Ground state of 10 particles with the Coulomb repulsion 1/r on a hemisphere

10 identical classical particles lie on the part z ≥ 0 of the sphere ρ² + z² = 1 (ρ is the distance from the z axis). Each of the 45 pairs adds v = 1/r, with r the straight-line distance. Enclose the lowest energy E₀ over all configurations.

Bounds, including the cost of any other n, are rounded outwards (lower ones down, upper ones up). Gaps come from the printed bounds, and shares of the gap are rounded so that they add up.

The tangent in r² at r = 1.49 gives v ≥ 1.0067 − 0.15116r² (rounded outwards). All points lie in a ball of squared radius 1, so Σ_pairs r² ≤ 100, and E₀ ≥ 30.18. A regular 10-gon at ρ = 1 has the distances 0.618, 1.176, 1.618, 1.902, 2. Unrounded, they give v = 1.618, 0.8507, 0.6180, 0.5257, 0.5000, so E₀ ≤ 38.63.

The best of 600 numerical descents (point group Cs), with its particles grouped by place on the meridian, and with distances and energies from the unrounded positions:
particles | ρ | z | azimuths φ (°) | nearest r | Σv within
3 | 0.58 to 0.59 | 0.81 | 61 180 299 | 0.93 to 0.97 | 2.9635
7 | 1 | 0 | 0 51 103 153 207 257 309 | 0.85 to 0.86 | 16.1373
Pairs between rows add 16.0271. The total, verified and rounded up, gives E₀ ≤ 35.1279.

Let K(x, x′) = Σ_m K_m(s, s′) cos m(φ − φ′), s being the place on the meridian. If each K_m is a positive semidefinite form in a few functions of s, then Σ_ij K, with i = j included, is a sum of squares. Subtracting it and sharing the one-body terms among the pairs gives E₀ ≥ 45 min [v − 2K(x, x′) + W(x) + W(x′)] with W = −K(x, x)/9. With functions adapted to the trial configuration above, a semidefinite program picks K at sampled positions, and the minimum is then bounded rigorously on small cells that cover all positions. Its dual, the relaxed optimum, is a pair distribution that no configuration need have. The table gives its (uncertified) particle count and mean z in zones cut midway between the rows above. Gaps are relative to 10a|v′(a)| = 11.7, with a = 0.858 the median nearest distance.
functions for m = 0, 1, … | relaxed optimum | lower bound | gap | seconds
3 1 1 | 1.56 at 0.93, 8.44 at 0.01 | 32.42 | 23% | 6.5
4 2 2 1 | 2 at 0.88, 8 at ≈0 | 34.473 | 5.6% | 6.6
5 3 3 2 2 1 | 2.86 at 0.82, 7.14 at ≈0 | 35.1103 | 0.15% | 8.5
7 5 4 4 3 3 2 1 1 | 2.96 at 0.81, 7.04 at ≈0 | 35.1189 | 0.077% | 7.8
9 7 6 6 5 5 4 4 3 2 2 1 1 | 3 at 0.81, 7 at ≈0 | 35.1229 | 0.043% | 8.8

A harmonic costs nothing on a thin ring where its own sum vanishes. On the trial's largest row, the unrounded angles give Σ_ij cos m(φ − φ′) = 0.0006, 1×10⁻⁶, 0.02, 0.04, 3×10⁻⁶, 0.02, 48.72, 0.04, 0.0002, 0.25, 0.26, 0.0002 for m = 1 to 12. Of the best kernel's gap of 0.0050 (with shares from unrounded values), 67% is the trial's Σ_ij K, led by m = 3 (40%) and m = 4 (21%). Passing from sampled positions to whole cells loses 20%, and the rest is pairs above the minimum.

The number n of particles with z > cos(11π/32) ≈ 0.471 is 3 in the trial and 3 in the best kernel's relaxed optimum. Once n is fixed, pairs with two, one or no particles there can have separate minima. For n = 3 a new kernel gives 3 × 0.7729403 + 21 × 0.7833255 + 21 × 0.7787742 ≥ 35.1229. One more kernel is made for n = 0 to 2 together and one for n = 4 to 10 together (29 s in all), and each n takes the best bound from any kernel, the earlier ones included:
n | E, at least
0 | 35.5926
1 | 35.5916
2 | 35.3331
3 | 35.1229
4 | 35.5122
5 | 35.9641
6 to 10 | 36.3773
Every ground state thus has n = 3, and any other n costs at least 0.2 more. In all, 35.1229 ≤ E₀ ≤ 35.1279, a gap of 0.043% against the tangent's 42%.